Temple and Lehmann bounds for a sum of two powers in the p wave

In the continuum in three dimensions, H = −∇² + V(r) (ħ = 1, mass ½), with V(r) = r² + 15√r. Bound the lowest level E with ℓ = 1, using N-term polynomials in r times r² e^(−2.5r) or in r² times r² e^(−r²) as reduced radial functions. Errors are relative to the kinetic energy.

Bounds are rounded outwards (lower ones down, upper ones up), and Temple's parameter ρ is rounded down. Errors and the gap come from the printed numbers.

Temple's bound, E ≥ ⟨H⟩ − σ²/(ρ − ⟨H⟩) with σ² = ⟨H²⟩ − ⟨H⟩², follows from (H − E)(H − ρ) ≥ 0. It needs a ρ above ⟨H⟩ and no higher than the rest of this sector's spectrum. Interval arithmetic shows V + 2/r² ≥ 42.675 + 0.234576/sinh²(0.4r) − 30.8736 sech²(0.4r). That Pöschl–Teller potential, a constant plus α²s(s − 1)/sinh²(αr) − α²b(b + 1) sech²(αr) with α = 0.4, s = 1.81 and b = 13.4, adds −α²(b − s − 2n)² to that constant for n nodes. It therefore has its second level at 42.675 − (0.4·9.59)² ≈ 27.960, so take ρ = 27.9. For reference, node counting gives 21.470613 < E < 21.470614, with a kinetic energy near 5.04. The tables give the N-term Ritz upper bound, that state's variance and Temple bound, and Lehmann's lower bound. Brackets give errors from the middle of the node count's interval.

For u = r² e^(−2.5r), Hu/u = 10/r − 6.25 + 15√r + r². ⟨1/r⟩ = 5/4 = 1.25, ⟨√r⟩ = 63√5 √π/256 ≈ 0.975350 and ⟨r²⟩ = 6/5 = 1.2, so ⟨H⟩ ≈ 22.08025. The square is 100/r² − 125/r + 300/√r + 39.0625 − 187.5√r + 245r − 12.5r² + 30r^(5/2) + r⁴, so ⟨H²⟩ ≈ 208.3333 − 156.2500 + 325.1167 + 39.0625 − 182.8781 + 245.0000 − 15.0000 + 41.8425 + 2.6880 ≈ 507.9149 and σ² ≈ 20.377. Temple subtracts 20.377/5.8197 ≈ 3.501.
With u normalized and ru added, the matrices of 1, H and H² are S ≈ [[1, 1], [1, 1.2]], H ≈ [[22.0803, 21.5233], [21.5233, 27.1093]] and G ≈ [[507.915, 460.398], [460.398, 623.524]]. From the unrounded entries, Ritz's equation is λ² − 52.7950λ + 676.639 ≈ 0. Lehmann's bound, the best Temple bound in the span, is the root below ρ of det(G − ρH − λ(H − ρS)), here λ² − 90.6003λ + 1468.51 ≈ 0.
N | Ritz | its σ² | its Temple bound | Lehmann
1 | 22.09 (12%) | 20.4 | 18.57 (58%) | 18.57 (58%)
2 | 21.91 (8.7%) | 9.35 | 20.34 (22%) | 21.14 (6.6%)
3 | 21.508 (0.74%) | 0.981 | 21.35 (2.4%) | 21.406 (1.3%)
4 | 21.493 (0.44%) | 1.56 | 21.24 (4.6%) | 21.412 (1.2%)
6 | 21.47142 (0.016%) | 0.0395 | 21.4652 (0.11%) | 21.4677 (0.058%)
8 | 21.47086 (0.0049%) | 0.0230 | 21.4672 (0.068%) | 21.4694 (0.024%)
At N = 8 (0.3 s), the Ritz state's innermost 1% of probability carries 61% of σ², and its outermost 1% carries 24%. The node count's ρ = 28.17 would take Lehmann's bound to 21.47039 (0.0044%).

For u = r² e^(−r²), Hu/u = 10 + 15√r − 3r². ⟨√r⟩ ≈ 1.01739455 and ⟨r²⟩ = 5/4 = 1.25, so ⟨H⟩ ≈ 21.510918. The square is 100 + 300√r + 225r − 60r² − 90r^(5/2) + 9r⁴, so ⟨H²⟩ ≈ 100.0000 + 305.2184 + 239.3654 − 75.0000 − 125.9026 + 19.6875 ≈ 463.3687 and σ² ≈ 0.6491. Temple subtracts 0.6491/6.389 ≈ 0.1016.
Adding r²u gives S ≈ [[1, 1.25], [1.25, 2.1875]], H ≈ [[21.5109, 26.9213], [26.9213, 51.4539]] and G ≈ [[463.369, 580.964], [580.964, 1234.42]]. From the unrounded entries, Ritz's equation is λ² − 49.92945λ + 611.3070 ≈ 0. Lehmann's is λ² − 53.72950λ + 691.9634 ≈ 0.
N | Ritz | its σ² | its Temple bound | Lehmann
1 | 21.511 (0.80%) | 0.649 | 21.409 (1.2%) | 21.409 (1.2%)
2 | 21.511 (0.80%) | 0.646 | 21.409 (1.2%) | 21.410 (1.2%)
3 | 21.4760 (0.11%) | 0.161 | 21.450 (0.41%) | 21.456 (0.29%)
4 | 21.4735 (0.057%) | 0.102 | 21.457 (0.27%) | 21.458 (0.25%)
6 | 21.47119 (0.011%) | 0.0322 | 21.4661 (0.090%) | 21.4663 (0.086%)
8 | 21.47080 (0.0037%) | 0.0139 | 21.4686 (0.040%) | 21.4686 (0.040%)
At N = 8 (0.1 s), the Ritz state's innermost 1% of probability carries 54% of σ², and its outermost 1% carries 9%.

With ρ = 27.9, the tables give at best 21.4694 ≤ E ≤ 21.47080, a gap of 0.028%.